Sturmian bounds for Li₂He₂H₄¹³⁺ as a piece of the diamond lattice

Nuclei 1–8, of charges 2, 1, 1, 3, 3, 1, 1, 2, are fixed at (0,1,3), (1,0,2), (2,1,1), (2,3,3), (3,0,0), (3,2,2), (4,3,1) and (5,2,0), in units of 0.5/√3. An electron in ℝ³, at distances r₁, …, r₈ from them, has H = −½Δ − 2/r₁ − 1/r₂ − 1/r₃ − 3/r₄ − 3/r₅ − 1/r₆ − 1/r₇ − 2/r₈ in atomic units. We enclose its ground energy E.

Bounds are rounded outwards (lower ones down, upper ones up), and the ratios Mv/v up for E's lower bound and down for its upper one. Gaps and percentages of −E come from the printed bounds.

The point group Ci makes the sites within {1,8}, {2,7}, {3,6} and {4,5} equivalent. The table gives the distances Rᵢⱼ, the potential of the other charges Zⱼ, and ⟨H⟩ (rounded up) in each nucleus's own 1s orbital. Distances, overlaps and matrices are shown rounded, but used unrounded.
site | to 1 | to 2 | to 3 | to 4 | to 5 | to 6 | to 7 | to 8 | Σ Zⱼ/Rᵢⱼ | 1s energy
1 | 0 | 0.5 | 0.816 | 0.816 | 1.26 | 0.957 | 1.41 | 1.71 | 12.2 | −13.0
2 | 0.5 | 0 | 0.5 | 0.957 | 0.816 | 0.816 | 1.26 | 1.41 | 16.2 | −10.4
3 | 0.816 | 0.5 | 0 | 0.816 | 0.5 | 0.5 | 0.816 | 0.957 | 19.4 | −11.2
4 | 0.816 | 0.957 | 0.816 | 0 | 1.26 | 0.5 | 0.816 | 1.26 | 11.9 | −16.0
Site 4 gives E ≤ −16.0, and merging all 14 units of charge gives E ≥ −98.

In the inner product of −½Δ + k²/2, k/rᵢ = Σₙ Pᵢₙ/n, where Pᵢₙ projects on the n² Sturmians of shell n about site i (hydrogen orbitals, all with exponent k). So H ≥ −k²/2 exactly when K = Σ ZᵢPᵢₙ/n is at most k (Birman–Schwinger). Past shell N, replacing 1/n by 1/(N+1) raises K and gives a lower bound on E, while replacing it by 0 gives an upper bound. As Σₙ Pᵢₙ = 1, either leaves a finite matrix.

For N = 1, K ≤ 7 + ½Σ ZᵢPᵢ₁, and that sum's nonzero eigenvalues are those of Mᵢⱼ = S(Rᵢⱼ)Zⱼ, with the overlap S(R) = (1+kR)e^(−kR). For a positive v, the top one lies between the least and greatest (Mv)ᵢ/vᵢ (Collatz–Wielandt). At k = 8.6, S(0.5) = 0.072, S(0.816) = 0.0072, S(0.957) = 0.0025 and the rest are under 0.0005. Here are M, with its columns summed over equivalent sites, and a v:
M | 1,8 | 2,7 | 3,6 | 4,5 | v | Mv/v
1 | 2.000 | 0.072 | 0.010 | 0.022 | 1 | 2.104
2 | 0.144 | 1.000 | 0.079 | 0.029 | 1 | 1.253
3 | 0.019 | 0.079 | 1.072 | 0.237 | 1 | 1.408
4 | 0.015 | 0.010 | 0.079 | 3.001 | 1 | 3.105
So K ≤ 7 + 3.105/2 ≤ 8.6, and E ≥ −36.98.
For the upper bound, K ≥ Σ ZᵢPᵢ₁. At k = 3.95, S(0.5) = 0.413, S(0.816) = 0.168, S(0.957) = 0.109, S(1.26) = 0.041, S(1.41) = 0.025 and S(1.71) = 0.0091. Here are M, with its columns summed over equivalent sites, and a v:
M | 1,8 | 2,7 | 3,6 | 4,5 | v | Mv/v
1 | 2.018 | 0.438 | 0.277 | 0.628 | 3 | 4.173
2 | 0.875 | 1.041 | 0.581 | 0.831 | 3 | 4.545
3 | 0.554 | 0.581 | 1.413 | 1.742 | 5 | 4.184
4 | 0.419 | 0.277 | 0.581 | 3.124 | 6 | 3.956
So K reaches 3.956 ≥ 3.95, and E ≤ −7.80125.

More shells, with k tuned, give these bounds in interval arithmetic. Only functions invariant under Ci are needed, as the ground state is positive.
N | functions | tail 14/(N+1) | lower | upper | gap/(−E) | time
1 | 4 | 7 | −36.2 | −8.0 | 154% | 20 ms
2 | 20 | 14/3 | −23.0 | −12.1 | 59% | 20 ms
3 | 56 | 7/2 | −19.5 | −15.5 | 22% | 30 ms
4 | 120 | 14/5 | −18.8 | −17.4 | 7.6% | 40 ms
6 | 364 | 2 | −18.49 | −18.25 | 1.3% | 0.1 s
8 | 816 | 14/9 | −18.438 | −18.344 | 0.51% | 0.5 s
10 | 1540 | 14/11 | −18.422 | −18.370 | 0.28% | 2.3 s
From N = 6 to 10 the gap falls like N^−3.0. The upper bound passes site 4's −16.0 by N = 4. An uncertified Ritz calculation in 416 Gaussians gives −18.402.

A cut only misprices the weight beyond it. Here, uncertified, are the N = 10 trial state's weights ⟨Pᵢₙ⟩ in percent, the Gaussians' ⟨1/rᵢ⟩ = −∂E/∂Zᵢ, and the same derivative of the N = 2 lower bound.
site | n=1 | 2 | 3 | 4 | 5 | 6 | n>6 | ⟨1/rᵢ⟩ | at N=2
1 | 3.7 | 13.6 | 29.0 | 30.2 | 14.6 | 4.7 | 4.2 | 1.18 | 2.10
2 | 7.6 | 25.4 | 36.5 | 21.6 | 5.1 | 1.4 | 2.4 | 1.46 | 2.13
3 | 28.9 | 41.1 | 21.9 | 5.2 | 1.0 | 0.7 | 1.2 | 2.17 | 2.44
4 | 19.9 | 24.7 | 25.8 | 17.5 | 7.2 | 2.1 | 2.8 | 1.78 | 4.00
So ⟨−½Δ⟩ ≈ −18.40 + 4×1.18 + 2×1.46 + 2×2.17 + 6×1.78 ≈ 4.3. Cutting only some sites from 8 shells to 2 drops the lower bound from −18.44 to −19.56 for {1,8} (6.1% of −E), −19.42 for {4,5} (5.3%), −18.73 for {2,7} (1.6%) and −18.54 for {3,6} (0.54%).

Taking one nucleus away, with the others fixed, releases its repulsion less the rise in E:
removed | N | new E | repulsion lost | net energy released
1 | 7 | [−16.31, −16.18] | [24.411, 24.412] | [22.16, 22.36]
2 | 7 | [−17.08, −16.93] | [16.241, 16.242] | [14.74, 14.96]
3 | 7 | [−16.48, −16.31] | [19.437, 19.438] | [17.32, 17.55]
4 | 7 | [−14.78, −14.64] | [35.751, 35.752] | [31.96, 32.17]
Losing nucleus 4 provably releases most among these.